Two-orbital bosons with pair exchange on the honeycomb lattice at filling 1

Each site of the infinite honeycomb lattice holds any number of bosons a and b, with n = n_a + n_b. A site has 3 neighbours.
H = −Σ_⟨ij⟩ K_ij + Σ u_i, with K_ij = a_i†a_j + b_i†b_j + h.c. and u = 1.65n(n − 1) − 0.15(a†² + b†²)(a² + b²).
Bound e, the lowest energy per site at mean density ⟨n⟩ = 1.

Bounds and percentage ranges are rounded outwards (lower ends down, upper ends up). Gaps and other percentages come from the printed numbers.

Anderson's bound writes H as a sum of overlapping cluster Hamiltonians h, each at least its lowest level. A chemical potential handles the density: replacing u by v = u + 0.3n shifts e by 0.3. Each h conserves N = Σ n, so small N can be diagonalized (levels at or near the minimum are rounded down, to certified floors). For the tail of large N, h is bounded by a sum of one-site floors, since ±K_ij ≤ n_i + n_j, and (a†² + b†²)(a² + b²) ≤ n² gives u ≥ −1.65n + (3/2)n².
A bond has h = −K₁₂ + (1/3)(v₁ + v₂). On |b, b⟩, |a, b⟩, |a, a⟩, |b², 0⟩, |ab, 0⟩, |a², 0⟩ (symmetrized) it is [0.2, 0, 0, −2, 0, 0; 0, 0.2, 0, 0, −2, 0; 0, 0, 0.2, 0, 0, −2; −2, 0, 0, 1.2, 0, −0.1; 0, −2, 0, 0, 1.3, 0; 0, 0, −2, −0.1, 0, 1.2]. For N = 0…4 the lowest levels are 0, −0.9, −1.4001, −1.389, −0.939. For whole n the floor is 0.5n² − 1.45n ≥ n − 2.9 on each end, so h ≥ N − 5.8, which is at least −0.8 from N = 5 on. So e ≥ −0.3 + 3/2 × (−1.4001) ≥ −2.401.

For the star of bonds around a site, let h be 0.61u + 0.34n at the centre, plus the mean of 0.39u + 0.78n − 1.5K over its 3 neighbours. For N = 0…8 the lowest levels are 0, −0.567, −0.873, −0.998, −1.0003, −0.859, −0.602, −0.208, 0.3. For whole n the floor is 0.915n² − 2.1665n ≥ 0.6n − 1.873 on the centre and 0.195n² − 0.4545n ≥ 0.6n − 1.4085 on each of 3 tips, so h ≥ 0.6N − 6.0985, which is at least −0.6985 from N = 9 on. The stars add up to H with u replaced by u + 1.12n, so e ≥ −1.12 − 1.0003 ≥ −2.121.

Trial states bound e from above. The best Gutzwiller product of one-site states that was found has probabilities P(0), P(1), … ≈ 0.263, 0.506, 0.202, 0.027, 0.002, <0.001, … with a condensate amplitude of 0.96. From its unrounded amplitudes, on-site energy 0.88 and hopping −2.764 give e ≤ −1.884. Products of clusters of 2 sites, holding 1/3 of the bonds, give −1.900.

In the table, a cluster's bonds first have equal weights within a class, each with its share of its ends. Then each u, n and bond gets its own weight. The chemical potential is optimized for every entry. Sectors up to the listed N are certified one by one, on symmetric states, which hold the lowest level by Perron–Frobenius. Gaps from the reweighted bounds to −1.900 are relative to T = 2.76, the size of the hopping energy in the cluster product.
clusters | sites | N ≤ | states in the largest sector | e ≥ (equal) | e ≥ (reweighted) | gap | seconds
bonds | 2 | 18 | 670 | −2.401 | −2.401 | 18% | 0.3
pairs of adjacent bonds | 3 | 8 | 671 | −2.204 | −2.197 | 11% | 0.2
stars | 4 | 10 | 3790 | −2.126 | −2.121 | 8.0% | 0.6

Once averaged over the lattice's symmetries, a state has the same ⟨n⟩, ⟨u⟩ and ⟨K⟩ throughout each class, and reweighting exploits that. The optimum of the equally weighted stars has these uncertified averages:
part | averages | its best share of the class's u or K
α: 1 site of degree 3 | ⟨n⟩ = 1.00, ⟨u⟩ = 0.762 | 0.61
β: 3 sites of degree 1 | ⟨n⟩ = 1.00, ⟨u⟩ = 0.673 | 0.39
3 bonds α–β | ⟨K⟩ = 1.90 | 1.00
After reweighting, ⟨u⟩ = 0.725 on sites and ⟨K⟩ = 1.90 on bonds. Leaving the weights of n or of u unoptimized gives −2.122 or −2.126. With all weights free, also making equivalent sites agree on every P(n) up to n = 4 adds nothing visible. At the reweighted optimum (−2.121) the 4-site cluster has N = 4, and P(n) ≈ 0.235, 0.548, 0.201, 0.016, <0.001, … on a site of degree 3, against 0.259, 0.511, 0.202, 0.026, 0.002, <0.001, … in the cluster product. Thus −2.121 ≤ e ≤ −1.900, and the Gutzwiller bound is too high by 0.57% to 8.6% of T.

With the hopping scaled by s, using reweighted stars:
s | e ≥ | Gutzwiller e ≤
1/4 | −0.198 | −0.065
1/2 | −0.753 | −0.571
3/4 | −1.419 | −1.206
5/4 | −2.838 | −2.583
3/2 | −3.565 | −3.296
2 | −5.033 | −4.743
As e is concave in s, the true hopping energy at s = 1 is at least (−5.033 + 1.9)/1 = −3.133 and at most (−1.9 + 0.753)/0.5 = −2.294.